Ranking seven arrangements of LiHe₂H⁶⁺ at R = 1.25 bohr

Two electrons move in the continuum around fixed charges Z = 3, 2, 2 and 1. In atomic units Ĥ is the sum of h = −∇²/2 − ΣZ/r for each electron and the Coulomb energies among the electrons and among the centres. With R = 1.25, the shapes are:
(a) Li, He(1), H and He(2) lie on a line in that order, with spacings R, 2R and R (C∞v)
(b) Li, He(1), He(2) and H lie on a line in that order, with spacings R, 2R and R (C∞v)
(c) Li, He(1) and He(2) form an equilateral triangle, at a distance R from H at its centre (C2v, in the yz plane)
(d) He(1), He(2) and H form an equilateral triangle, at a distance R from Li at its centre (C2v, in the yz plane)
(e) Li, He(1), H and He(2) go round a square of side R (C2v, in the yz plane)
(f) He(1), Li, He(2) and H go round a rhombus of side R, whose angle at He(1) is 60° (C2v, in the yz plane)
(g) Li, He(1), H and He(2) go round a rhombus of side R, whose angle at Li is 60° (C2v, in the yz plane)
How are their lowest singlets and triplets ordered?

Bounds are rounded outwards (lower ones down, upper ones up). Widths come from the printed bounds.

Each shape's own Coulomb energy, and certified bounds on its lowest one-electron levels, are:

shape | centres' energy | lower bounds on the levels of h
(a) | 2/1.25 + 6/1.25 + 2/2.5 + 3/3.75 + 4/3.75 + 6/5 ≈ 10.267 | 1σ −6.871, 2σ −4.928, 3σ −4.047
(b) | 2/1.25 + 6/1.25 + 4/2.5 + 2/3.75 + 6/3.75 + 3/5 ≈ 10.733 | 1σ −6.943, 2σ −5.056, 3σ −4.396
(c) | 2·2/1.25 + 3/1.25 + 4/2.165 + 2·6/2.165 ≈ 12.990 | 1a₁ −7.234, 2a₁ −5.635, 1b₂ −4.991
(d) | 3/1.25 + 2·6/1.25 + 2·2/2.165 + 4/2.165 ≈ 15.695 | 1a₁ −8.538, 1b₂ −5.732, 2a₁ −5.436
(e) | 2·2/1.25 + 2·6/1.25 + 3/1.7678 + 4/1.7678 ≈ 16.760 | 1a₁ −8.439, 2a₁ −6.183, 1b₂ −5.957
(f) | 2·2/1.25 + 3/1.25 + 2·6/1.25 + 4/2.165 ≈ 17.048 | 1a₁ −8.626, 1b₂ −6.026, 2a₁ −5.883
(g) | 2·2/1.25 + 4/1.25 + 2·6/1.25 + 3/2.165 ≈ 17.386 | 1a₁ −8.452, 2a₁ −6.716, 1b₂ −5.811

The electrons' repulsion is positive, so filling those levels gives a lower bound, called bare. Bazley's bound restores part of the repulsion, by the Cauchy–Schwarz inequality 1/r₁₂ ≥ (Q r₁₂ Q)⁻¹ on a set Q of orbital pairs. Correlated Gaussians give the upper bound. If that lies below Bazley's bound ρ on the next level of the same symmetry (or a later one, if several are treated together), their residual, weighted by the inverse kinetic energy, gives a third lower bound (Temple and Lehmann). The lowest singlet has no node and so is totally symmetric, while for other spins the lower bounds are taken over every symmetry and Gaussians are tried in the likeliest. The leading configurations' weights are uncertified. Energies below include the centres' own, unrounded. Each enclosure's width is divided by the difference between the table's highest and lowest upper bounds, and braces group overlapping enclosures.

singlet | lowest found | bare | Bazley | best enclosure | width
(a) | ¹Σ⁺ (1σ)² 92% | −3.476 | −2.022 | [−1.9036878, −1.9036529] | 0.00092%
(b) | ¹Σ⁺ (1σ)² 92% | −3.153 | −1.711 | [−1.5944165, −1.5943726] | 0.0012%
(c) | ¹A₁ (1a₁)² 85% | −1.478 | −0.047 | [0.089237, 0.089399] | 0.0043%
(d) | ¹A₁ (1a₁)² 96% | −1.381 | 0.175 | [0.3082115, 0.3082464] | 0.00092%
(e) | ¹A₁ (1a₁)² 94% | −0.119 | 1.325 | [1.4214172, 1.4214875] | 0.0019%
(f) | ¹A₁ (1a₁)² 95% | −0.205 | 1.291 | [1.4039149, 1.4039672] | 0.0014%
(g) | ¹A₁ (1a₁)² 93% | 0.481 | 1.814 | [1.8876065, 1.8876977] | 0.0024%

So (a) < (b) < (c) < (d) < (f) < (e) < (g), with (a) the lowest of these by at least 0.3092364. Of 21 comparisons with the upper bounds, the bare bounds settle 12, Bazley's 20 and the best 21. Without the centres' energy the order is (f) < (g) < (d) < (e) < (c) < (b) < (a).

triplet | lowest found | bare | Bazley | best enclosure | width
(a) | ³Σ⁺ 1σ 2σ 99% | −1.533 | −0.782 | [−0.762380, −0.762012] | 0.0093%
(b) | ³Σ⁺ 1σ 2σ 93% | −1.266 | −0.536 | [−0.51777, −0.51642] | 0.034%
(c) | ³A₁ 1a₁ 2a₁ 99% | 0.121 | 0.702 | [0.7251646, 0.7252509] | 0.0022%
(d) | ³B₂ 1a₁ 1b₂ 99% | 1.425 | 2.207 | [2.2322797, 2.2323342] | 0.0014%
(e) | ³A₁ 1a₁ 2a₁ over 99% | 2.137 | 2.920 | [2.936425, 2.936568] | 0.0036%
(f) | ³B₂ 1a₁ 1b₂ over 99% | 2.395 | 3.173 | [3.1939335, 3.1940126] | 0.0020%
(g) | ³A₁ 1a₁ 2a₁ over 99% | 2.217 | 3.005 | [3.0221609, 3.0222287] | 0.0017%

So (a) < (b) < (c) < (d) < (e) < (g) < (f), with (a) the lowest of these by at least 0.244242. Of 21 comparisons with the upper bounds, the bare bounds settle 15, Bazley's 21 and the best 21. Without the centres' energy the order is (g) < (f) < (e) < (d) < (c) < (b) < (a).